Casimir bounds for a Heisenberg magnet on an infinite decorated chain of three sites per cell

Site i has spin sᵢ and spin vector Sᵢ (ħ = 1). H is the sum of h over all shifts of the site numbers by multiples of 3. Enclose the ground-state energy per cell, e₀, for
  (a) h = S₁·S₂ + 3S₁·S₅ + 4S₂·S₃ + 3S₂·S₄ + S₃·S₅, with all spins 1/2
  (b) h = 2S₁·S₂ + S₁·S₅ + 2S₂·S₃ + 2S₂·S₄ + 2S₃·S₅, with all spins 1/2
  (c) h = 2S₁·S₂ + 3S₁·S₅ + S₂·S₃ + S₂·S₄ + 2S₃·S₅, with spin 1/2 on site 1; 3/2 on sites 2 and 3
  (d) h = 4S₁·S₂ + 4S₁·S₅ + 4S₂·S₃ + 3S₂·S₄ + 2S₃·S₅, with all spins 1/2

Bounds are rounded outwards (lower ones down, upper ones up). Percentages come from the rounded numbers as printed.

(a) Giving each term its own lowest eigenvalue, e₀ ≥ −9. Larger blocks can do better, and the addition of angular momenta solves some of them. Translates of a term count as the same term.

If the spins of two groups of sites add up to p ≥ q, the scalar product of their spin vectors is at least −q(p + 1). Allowing stars (a site with some of its neighbours), write h as the sum of the left sides in
  S₂·S₃ ≥ −(1/2)·(3/2) = −3/4
  2S₅·(S₁ + S₆ + S₇) ≥ −2·(1/2)·(5/2) = −5/2
  S₅·(S₁ + S₃ + S₄ + S₆ + S₇) ≥ −(1/2)·(7/2) = −7/4
The shared terms add up: 1 + 2 + 1 = 4 for S₂·S₃; 2 + 1 = 3 for S₁·S₅, S₂·S₄. So e₀ ≥ −5. Allowing bipartite blocks (two groups with every bond between them) gains nothing.

For an upper bound, take the state, repeated every three sites, with
  S₁ + S₆ (spin 1) and S₅ coupled to spin 1/2 up, with scalar product −1 and ⟨S₁ᶻ⟩ = ⟨S₆ᶻ⟩ = 1/3, ⟨S₅ᶻ⟩ = −1/6
In a group of sites at its largest spin p, Sᵢ acts as sᵢ/p times the group's spin, and an inner bond gives sᵢsⱼ. The moments follow from a rule: if spins p and q are coupled to total spin S with Sᶻ = S, the first has the mean z component [S(S+1) + p(p+1) − q(q+1)]/(2S + 2). A bond between separate factors of the state gives ⟨Sᵢᶻ⟩⟨Sⱼᶻ⟩. This gives ⟨h⟩ = (1/3)·(−1/6) + 3·(−1/2) + 4·(−1/2) + 3·(−1/6)·(1/3) + (1/3)·(−1/6) = −34/9 ≤ −3.7777.

Hence −5 ≤ e₀ ≤ −3.7777, a gap of 32% of the trial energy's depth below the spectrum's mean (at 0). A ring of 12 sites gives −4.435 (uncertified).

(b) Term by term, e₀ ≥ −27/4.

Allowing stars, write h as the sum of the left sides in
  S₅·(S₃ + S₄ + S₆ + S₇) ≥ −(1/2)·3 = −3/2
  S₅·(S₁ + S₃ + S₄ + S₆ + S₇) ≥ −7/4
Here 1 + 1 = 2 for S₃·S₅, S₁·S₂, S₂·S₃, S₂·S₄. So e₀ ≥ −13/4 = −3.25. Allowing bipartite blocks gains nothing.

For an upper bound, take the state, repeated every six sites, with
  S₄ + S₆ + S₇ + S₉ (spin 2) and S₅ + S₈ (spin 1) coupled to spin 1 up, with scalar product −3 and ⟨S₄ᶻ⟩ = ⟨S₆ᶻ⟩ = ⟨S₇ᶻ⟩ = ⟨S₉ᶻ⟩ = 3/8, ⟨S₅ᶻ⟩ = ⟨S₈ᶻ⟩ = −1/4
Two cells give e₀ ≤ [2·(−3/8) + (3/8)·(−1/4) + 2·(−3/8) + 2·(−1/4)·(3/8) + 2·(3/8)·(−1/4) + 2·(−3/8) − 3/8 + 2·(−3/8) + 2·(−3/8) + 2·(−3/8)]/2 = −171/64 ≤ −2.6718.

Hence −3.25 ≤ e₀ ≤ −2.6718, a gap of 22% of the trial energy's depth below the spectrum's mean (at 0). A ring of 12 sites gives −3.120.

(c) Term by term, e₀ ≥ −75/4.

Allowing stars, write h as the sum of the left sides in
  S₁·S₅ ≥ −(1/2)·(5/2) = −5/4
  S₅·(S₁ + S₃ + S₄) ≥ −(3/2)·(7/2) = −21/4
  S₅·(S₁ + S₃ + S₄ + S₆ + S₇) ≥ −(3/2)·(11/2) = −33/4
Here 1 + 1 + 1 = 3 for S₁·S₅; 1 + 1 = 2 for S₃·S₅, S₁·S₂. So e₀ ≥ −59/4 = −14.75. Allowing bipartite blocks gains nothing.

For an upper bound, take the state, repeated every six sites, with
  S₄ + S₆ + S₉ (spin 7/2) and S₈ coupled to spin 2 up, with scalar product −27/4 and ⟨S₄ᶻ⟩ = 3/7, ⟨S₆ᶻ⟩ = ⟨S₉ᶻ⟩ = 9/7, ⟨S₈ᶻ⟩ = −1
  S₁ᶻ = 1/2, S₅ᶻ = −3/2
Two cells give e₀ ≤ [2·(1/2)·(−1) + 3·(1/2)·(−3/2) − 81/28 + (−1)·(3/7) + 2·(9/7)·(−3/2) + 2·(3/7)·(−3/2) + 3·(−27/28) + (−3/2)·(9/7) + (−3/2)·(1/2) + 2·(−81/28)]/2 = −323/28 ≤ −11.5357.

Hence −14.75 ≤ e₀ ≤ −11.5357, a gap of 28% of the trial energy's depth below the spectrum's mean (at 0).

(d) Term by term, e₀ ≥ −51/4.

Allowing stars, write h as the sum of the left sides in
  S₅·(S₁ + S₄ + S₆) ≥ −5/4
  S₅·(S₁ + S₄ + S₆ + S₇) ≥ −(1/2)·3 = −3/2
  2S₅·(S₁ + S₃ + S₄ + S₆ + S₇) ≥ −2·(1/2)·(7/2) = −7/2
Here 1 + 1 + 2 = 4 for S₁·S₅, S₁·S₂, S₂·S₃; 1 + 2 = 3 for S₂·S₄. So e₀ ≥ −25/4 = −6.25. Allowing bipartite blocks gains nothing.

For an upper bound, take the state, repeated every six sites, with
  S₄ + S₆ + S₇ + S₉ (spin 2) and S₅ + S₈ (spin 1) coupled to spin 1 up, with scalar product −3 and ⟨S₄ᶻ⟩ = ⟨S₆ᶻ⟩ = ⟨S₇ᶻ⟩ = ⟨S₉ᶻ⟩ = 3/8, ⟨S₅ᶻ⟩ = ⟨S₈ᶻ⟩ = −1/4
Two cells give e₀ ≤ [4·(−3/8) + 4·(3/8)·(−1/4) + 4·(−3/8) + 3·(−1/4)·(3/8) + 2·(3/8)·(−1/4) + 4·(−3/8) + 4·(−3/8) + 4·(−3/8) + 3·(−3/8) + 2·(−3/8)]/2 = −327/64 ≤ −5.1093.

Hence −6.25 ≤ e₀ ≤ −5.1093, a gap of 22% of the trial energy's depth below the spectrum's mean (at 0). A ring of 12 sites gives −5.884.